Testing the pair occupations of four fermion modes

Let pᵢ = ⟨nᵢ⟩ and pᵢⱼ = ⟨nᵢnⱼ⟩, in percent. Does any state, with any mixture of particle numbers, have these values?
  (a) p₁ = 40, p₂ = 65, p₃ = 55, p₄ = 65, p₁₂ = 30, p₁₃ = 5, p₁₄ = 20, p₂₃ = 40, p₂₄ = 35, p₃₄ = 50
  (b) p₁ = 28, p₂ = 32, p₃ = 34, p₄ = 56, p₁₂ = 12, p₁₃ = 16, p₁₄ = 16, p₂₃ = 0, p₂₄ = 8, p₃₄ = 34
  (c) p₁ = 50, p₂ = 38, p₃ = 86, p₄ = 32, p₁₂ = 10, p₁₃ = 50, p₁₄ = 26, p₂₃ = 24, p₂₄ = 6, p₃₄ = 26
  (d) p₁ = 28, p₂ = 68, p₃ = 54, p₄ = 46, p₁₂ = 12, p₁₃ = 6, p₁₄ = 12, p₂₃ = 38, p₂₄ = 46, p₃₄ = 16

(a) A two-body density matrix must obey the N-representability conditions D, G and Q. Their diagonal parts say that a pair's four outcomes have nonnegative probabilities, pᵢⱼ, pᵢ − pᵢⱼ, pⱼ − pᵢⱼ and 100 − pᵢ − pⱼ + pᵢⱼ:
modes | both | first only | second only | neither
1 2 | 30 | 10 | 35 | 25
1 3 | 5 | 35 | 50 | 10
1 4 | 20 | 20 | 45 | 15
2 3 | 40 | 25 | 15 | 20
2 4 | 35 | 30 | 30 | 5
3 4 | 50 | 5 | 15 | 30
For three modes, the unknown ⟨nᵢnⱼnₖ⟩ cancels between opposite outcomes. All three agree with probability 100 − pᵢ − pⱼ − pₖ + pᵢⱼ + pᵢₖ + pⱼₖ (the T1 condition), and i alone differs with pᵢ − pᵢⱼ − pᵢₖ + pⱼₖ (T2):
modes | agree | each alone differs
1 2 3 | 15 | 45, 0, 40
1 2 4 | 15 | 25, 20, 40
1 3 4 | 15 | 65, 20, 0
2 3 4 | 40 | 40, 0, 20

All pass. But X = −n₁ + n₂ − n₃ + n₄ is a whole number, so X(X − 1)/2 ≥ 0. As n² = n, its mean in percent would be
  p₁ + p₃ − p₁₂ + p₁₃ − p₁₄ − p₂₃ + p₂₄ − p₃₄ = 40 + 55 − 30 + 5 − 20 − 40 + 35 − 50 = −5,
so no state has these values.

(b) For pairs:
modes | both | first only | second only | neither
1 2 | 12 | 16 | 20 | 52
1 3 | 16 | 12 | 18 | 54
1 4 | 16 | 12 | 40 | 32
2 3 | 0 | 32 | 34 | 34
2 4 | 8 | 24 | 48 | 20
3 4 | 34 | 0 | 22 | 44
For triples:
modes | agree | each alone differs
1 2 3 | 34 | 0, 36, 30
1 2 4 | 20 | 8, 28, 44
1 3 4 | 48 | 30, 0, 22
2 3 4 | 20 | 58, 8, 14

All pass, and a mixture of occupations has these values: 20% 0000, 14% 0001, 18% 0011, 12% 0100, 8% 0101, 16% 1011, 12% 1100.

(c) For pairs:
modes | both | first only | second only | neither
1 2 | 10 | 40 | 28 | 22
1 3 | 50 | 0 | 36 | 14
1 4 | 26 | 24 | 6 | 44
2 3 | 24 | 14 | 62 | 0
2 4 | 6 | 32 | 26 | 36
3 4 | 26 | 60 | 6 | 8
For triples:
modes | agree | each alone differs
1 2 3 | 10 | 14, 54, 22
1 2 4 | 22 | 20, 48, 10
1 3 4 | 34 | 0, 36, 30
2 3 4 | 0 | 34, 42, 24

All pass, and a mixture of occupations has these values: 22% 0010, 8% 0100, 6% 0101, 14% 0110, 14% 1010, 26% 1011, 10% 1110.

(d) For pairs:
modes | both | first only | second only | neither
1 2 | 12 | 16 | 56 | 16
1 3 | 6 | 22 | 48 | 24
1 4 | 12 | 16 | 34 | 38
2 3 | 38 | 30 | 16 | 16
2 4 | 46 | 22 | 0 | 32
3 4 | 16 | 38 | 30 | 16
For triples:
modes | agree | each alone differs
1 2 3 | 6 | 48, 24, 22
1 2 4 | 28 | 50, 22, 0
1 3 4 | 6 | 26, 44, 24
2 3 4 | 32 | 0, 46, 22

All pass, and a mixture of occupations has these values: 16% 0010, 24% 0101, 22% 0110, 10% 0111, 16% 1000, 6% 1101, 6% 1111.